SU(2) electrons at fillings 1/2, 3/5 and 11/10 of a Landau level that is 90% n = 1 and 10% n = 0, with softened Coulomb repulsion

Electrons with two degenerate flavours on the infinite plane are confined to a Landau level that is 90% n = 1 and 10% n = 0, with ν particles per flux quantum. Lengths are in magnetic lengths ℓ, and energies in e²/ℓ. The Coulomb law is softened over a length 1. The pair potential is v(r) = 1/√(r² + 1), with transform v̂(k) = 2π exp(−k)/k. The level's form factor is F = 1 − (9/20)x, with x = k². We bound ε, the least interaction energy per particle less the uniform mean field, over all flavour states, in this projected model.

Bounds are rounded outwards: lower ones and their terms down, and upper ones (the trial states' energies) up. Gaps and percentages come from the printed numbers.

The guiding centres Rⱼ have a structure factor s = ⟨|Σⱼ exp(ik·Rⱼ)|²⟩/N ≥ 0, averaged over angles and without the mean density's peak. Write x = k² and [f] = ∫s f exp(−x/2) dx. A particle has on average aₘ = 2ν − 2(−1)ᵐ + [Lₘ] ≥ 0 partners of relative angular momentum m, with Laguerre's Lₘ(x). Swapping a pair's flavours gives −(−1)ᵐ, so the SU(2) generators' structure factor, also nonnegative, has moments [Lₘ]′ = 3 − (3/2)aₘ for even m and −3 + (1/2)aₘ for odd m. Pairs of holes can't be negative in number either, so aₘ ≥ 12 − 12/ν for odd m and 4 − 4/ν for even m. With U = (1 − (9/20)x)² v̂/(4π), ε = ε₀ + [U]/2, where ε₀ = −½∫U exp(−x/2) dx = −0.24411, rounded down. Since s ≥ 0, any W ≤ U has [W] ≤ [U], and any Y ≥ 0 has [Y] ≥ 0. A certificate is a W whose moment the constraints bound from below. Interval arithmetic proves each inequality for all x > 0.

ν = 1/2.
W = 0.00426L₀ − 0.000005L₁ + 0.004405L₂ + 0.001305L₃ = 0.009965 − 0.01272x + 0.00832x²/2 − 0.001305x³/6 ≤ U
Y = 0.00002L₀ − 0.00001L₁ + 0.00001L₂ − 0.00001L₃ = 0.00001 + 0.00002x − 0.00002x²/2 + 0.00001x³/6 ≥ 0

x | 0.5 | 1 | 2.3 | 4 | 7 | 10.4 | 15
U | 0.2094 | 0.0556 | 0.0001 | 0.0217 | 0.0620 | 0.0835 | 0.0888
W | 0.0046 | 0.0012 | 0.0001 | 0.0117 | 0.0502 | 0.0830 | 0.0211
Y | 0.00002 | 0.00002 | 0.00002 | 0.00004 | 0.0002 | 0.0010 | 0.0037

So [W] − [Y]′ = 0.01458 − 0.01993ν + 0.00429a₀ + 0.00442a₂ + 0.00131a₃, and ε ≥ −0.24411 + 0.00230 = −0.24181.

ν = 3/5.
W = 0.00371L₀ + 0.0038L₂ + 0.00096L₃ = 0.00847 − 0.01048x + 0.00668x²/2 − 0.00096x³/6 ≤ U

x | 0.5 | 1 | 2.3 | 4 | 7 | 11.7 | 15
U | 0.2094 | 0.0556 | 0.0001 | 0.0217 | 0.0620 | 0.0869 | 0.0888
W | 0.0040 | 0.0012 | 0.0001 | 0.0098 | 0.0439 | 0.0868 | 0.0628

So [W] = 0.0131 − 0.01694ν + 0.00371a₀ + 0.0038a₂ + 0.00096a₃, and ε ≥ −0.24411 + 0.00146 = −0.24265.

ν = 11/10.
W = 0.00104L₀ + 0.0011L₂ + 0.00003L₅ = 0.00217 − 0.00235x + 0.0014x²/2 − 0.0003x³/6 + 0.00015x⁴/24 − 0.00003x⁵/120 ≤ U

x | 0.5 | 1 | 2.2 | 4 | 7 | 10 | 16.7
U | 0.2094 | 0.0556 | 8×10⁻⁶ | 0.0217 | 0.0620 | 0.0820 | 0.0872
W | 0.0012 | 0.0005 | −0.00001 | 0.0021 | 0.0137 | 0.0362 | 0.0867

So [W] ≥ 0.00025 + 0.00104(a₀ − 4/11) + 0.0011(a₂ − 4/11) + 0.00003(a₅ − 12/11), and ε ≥ −0.24411 + 0.00012 = −0.24399.

Upper bounds come from Hartree–Fock states with full flavours and one partly filled. Uniform occupation f of a flavour gives its particles fε₀.

State | ν = 1/2 | ν = 3/5 | ν = 11/10
uniform occupation | −0.1220 | −0.1464 | −0.2241
stripes | −0.2174 (period 5) | −0.2221 (period 5) | −0.2358 (period 7.1)
triangular Wigner crystal | −0.2195 | −0.2270 (of holes) | −0.2386
triangular crystal of 2-particle bubbles | −0.2219 | −0.2268 (of holes) | −0.2315
triangular crystal of 3-particle bubbles | −0.2182 | −0.2191 (of holes) | –

Optimized lower bounds follow, first from the pair constraints up to a given m, and last with one group of them left out.

Constraints | ν = 1/2 | ν = 3/5 | ν = 11/10 | Time
s ≥ 0 alone | −0.2442 | −0.2442 | −0.2442 | –
m ≤ 1 | −0.2442 | −0.2442 | −0.2442 | 0.04 s
m ≤ 3 | −0.2418 | −0.2427 | −0.2441 | 0.04 s
m ≤ 5 | −0.2418 | −0.2427 | −0.2440 | 0.04 s
m ≤ 7 | −0.2417 | −0.2427 | −0.2440 | 0.08 s
m ≤ 11 | −0.2417 | −0.2427 | −0.2440 | 0.1 s
m ≤ 15 | −0.2417 | −0.2426 | −0.2440 | 0.2 s
m ≤ 19 | −0.2417 | −0.2426 | −0.2440 | 0.2 s
m ≤ 19 without aₘ ≥ 0 | −0.2442 | −0.2442 | −0.2440 | –
m ≤ 19 without the flavour channel | −0.2417 | −0.2426 | −0.2440 | –
m ≤ 19 without hole pairs | – | – | −0.2442 | –

With gaps relative to the best trial energy:
At ν = 1/2, −0.2417 ≤ ε ≤ −0.2219 (8.9%); at maximal polarization, the pair constraints of the one partly filled flavour give ε ≥ −0.2411.
At ν = 3/5, −0.2426 ≤ ε ≤ −0.2270 (6.9%); at maximal polarization, the pair constraints of the one partly filled flavour give ε ≥ −0.2417.
At ν = 11/10, −0.24399 ≤ ε ≤ −0.2386 (2.3%); at maximal polarization, the pair constraints of the one partly filled flavour give ε ≥ −0.2392.

The first amplitudes at the relaxations' optima are uncertified, and 0 means under 0.0005.

m | 0 | 1 | 2 | 3 | 4 | 5 | 6 | 7
pseudopotential Vₘ | 0.436 | 0.363 | 0.319 | 0.277 | 0.245 | 0.221 | 0.202 | 0.188
ν = 1/2: aₘ with pair constraints | 0 | 1.21 | 0 | 0 | 1.11 | 5.31 | 0.08 | 0
in the best trial state | 0 | 1.45 | 0 | 1.64 | 0 | 2.28 | 0 | 2.47
ν = 3/5: aₘ with pair constraints | 0 | 1.85 | 0 | 0 | 2.72 | 3.63 | 0 | 0
in the best trial state | 0 | 1.72 | 0 | 2.67 | 0 | 2.74 | 0 | 2.19
ν = 11/10: aₘ with pair constraints | 0.36 | 3.96 | 0.36 | 2.98 | 2.99 | 1.09 | 1.55 | 5.54